Three lower bounds compared for a quadratic-plus-quartic potential in three dimensions

(a) A particle in three dimensions has H = −∇² + V with V = 4r⁴ + r²/2 (ħ²/2m = 1). E₀ is its lowest energy. Bound E₀ by a solvable potential, by a factorization and by Temple's inequality.
(b) E₀ is its lowest energy with angular momentum ℓ = 3. The rest is as in (a).

Bounds are rounded outwards (lower ones down, upper ones up), and energy variances are rounded up. Gaps, percentages and ratios of misses come from the rounded numbers as printed.

(a) The ground state has no node, so work among radial states. Here ∇²ψ = ψ″ + 2ψ′/r, with weight r².

The harmonic potential V₀ = 25r²/4 has levels eₙ = (5/2)(4n + 3). Since
  V − V₀ + 17/8 = 4r⁴ − 23r²/4 + 17/8 = 4(r² − 23/32)² + 15/256 ≥ 0
min–max gives E₀ ≥ 15/2 − 17/8 = 43/8.

For real W(r), integrating ‖ψ′ + Wψ‖² by parts gives H = A†A + U, with A = d/dr + W and U = V + div W − W², where div W = W′ + 2W/r (it is enough to treat ψ that vanish near r = 0). As A†A ≥ 0, E₀ ≥ inf U, and a number lies under U if the difference can be written with no negative term. With W = kr² + br + a, U = (4 − k²)r⁴ − 2bkr³ + (−2ak − b² + 1/2)r² + (4k − 2ab)r + 3b − a² + 2a/r, and inf U is largest near a = 0.197, b = 1.25 and k = 1.34. For W = 34r²/25 + 61r/50 + 21/100,
  div W = 136r/25 + 183/50 + 21/(50r) and W² = 1156r⁴/625 + 2074r³/625 + 5149r²/2500 + 1281r/2500 + 441/10000
  U = 1344r⁴/625 − 2074r³/625 − 3899r²/2500 + 12319r/2500 + 36159/10000 + 21/(50r)
  r(U − 311/50) = 1344r⁵/625 − 2074r⁴/625 − 3899r³/2500 + 12319r²/2500 − 26041r/10000 + 21/50 = (r − 1)²[(1344/625)r(r − 1/3)² + (2413/1000)(r − 5/12)² + 39r/5000 + 31/28800] + 3r⁴/1000 + 129r³/10000 ≥ 0
so E₀ ≥ 311/50 = 6.22.

Let E₁ be the next level in this sector. The harmonic potential V₀ = 9r² has levels eₙ = 3(4n + 3). Since
  V − V₀ + 37/8 = 4r⁴ − 17r²/2 + 37/8 = 4(r² − 17/16)² + 7/64 ≥ 0
min–max gives E₁ ≥ 21 − 37/8 = 131/8. If E₁ ≥ ρ, then (H − E₀)(H − ρ) ≥ 0, so a state of mean energy η < ρ and variance σ² gives Temple's bounds η − σ²/(ρ − η) ≤ E₀ ≤ η.

For ψ = φ = e^(−3r²/2), (H − 9)ψ = (4r⁴ − 17r²/2)φ. Averaging over the normalized φ², ⟨rⁿ⁺²⟩/⟨rⁿ⟩ = (n + 3)/6, so ⟨r²⟩ = 1/2, ⟨r⁴⟩ = 5/12, ⟨r⁶⟩ = 35/72 and ⟨r⁸⟩ = 35/48. Then
  (ψ, (H − 9)ψ) = ⟨4r⁴ − 17r²/2⟩ = 5/3 − 17/4 = −31/12
  ‖(H − 9)ψ‖² = ⟨16r⁸ − 68r⁶ + 289r⁴/4⟩ = 35/3 − 595/18 + 1445/48 = 1255/144
so η = 9 − 31/12 = 77/12 and σ² = 1255/144 − (31/12)² = 49/24. Thus E₀ ≥ 77/12 − (49/24)/(131/8 − 77/12) = 17815/2868 > 6.211.

So 6.220 ≤ E₀ ≤ 6.417, a gap of 3.1% of the zero-point energy. Numerically (uncertified) E₀ ≈ 6.3121. On the same scale the lower bounds 5.375, 6.220 and 6.211 miss it by 15%, 1.5% and 1.6%, and the upper by 1.7%.

(b) Writing ψ = r³Yf(r), with Y a spherical harmonic, makes f a radial function in 9 dimensions, with ∇²f = f″ + 8f′/r and weight r⁸.

The harmonic potential V₀ = 49r²/4 has levels eₙ = (7/2)(4n + 9). Since
  V − V₀ + 26/3 = 4r⁴ − 47r²/4 + 26/3 = 4(r² − 47/32)² + 29/768 ≥ 0
min–max gives E₀ ≥ 63/2 − 26/3 = 137/6.

For real W(r), integrating ‖f′ + Wf‖² by parts gives H = A†A + U, with A = d/dr + W and U = V + div W − W², where div W = W′ + 8W/r (it is enough to treat f that vanish near r = 0). With W = br² + a, U = (4 − b²)r⁴ + (1/2 − 2ab)r² + 10br − a² + 8a/r, and inf U is largest near a = 1.38 and b = 1.98. For W = 39r²/20 + 7/5,
  div W = 39r/2 + 56/(5r) and W² = 1521r⁴/400 + 273r²/50 + 49/25
  U = 79r⁴/400 − 124r²/25 + 39r/2 − 49/25 + 56/(5r)
  r(U − 383/16) = 79r⁵/400 − 124r³/25 + 39r²/2 − 10359r/400 + 56/5 = (r − 1)²[(79/400)r(r − 2)² + (237/200)(r − 7/3)² + 149r/400 + 17/960] + (6241/1600)(r − 87/79)² ≥ 0
so E₀ ≥ 383/16 > 23.93.

The harmonic potential V₀ = 16r² has levels eₙ = 4(4n + 9). Since
  V − V₀ + 121/8 = 4r⁴ − 31r²/2 + 121/8 = 4(r² − 31/16)² + 7/64 ≥ 0
min–max gives E₁ ≥ 52 − 121/8 = 295/8.

For f = φ = e^(−15r²/8), (H − 135/4)f = (4r⁴ − 217r²/16)φ. Averaging over the normalized φ², ⟨rⁿ⁺²⟩/⟨rⁿ⟩ = 2(n + 9)/15, so ⟨r²⟩ = 6/5, ⟨r⁴⟩ = 44/25, ⟨r⁶⟩ = 1144/375 and ⟨r⁸⟩ = 2288/375. Then
  (f, (H − 135/4)f) = ⟨4r⁴ − 217r²/16⟩ = 176/25 − 651/40 = −1847/200
  ‖(H − 135/4)f‖² = ⟨16r⁸ − 217r⁶/2 + 47089r⁴/256⟩ = 36608/375 − 124124/375 + 517979/1600 = 722887/8000
so η = 135/4 − 1847/200 = 4903/200 and σ² = 722887/8000 − (1847/200)² < 5.08. Thus E₀ ≥ 4903/200 − 5.08/(295/8 − 4903/200) > 24.10.

So 24.10 ≤ E₀ ≤ 24.52, a gap of 1.7% of the height above the bottom of the well. Numerically (uncertified) E₀ ≈ 24.331. On the same scale the lower bounds 22.83, 23.93 and 24.10 miss it by 6.2%, 1.6% and 0.95%, and the upper by 0.78%. Here Temple's inequality comes 0.401/0.231 ≈ 1.7 times closer than the factorization.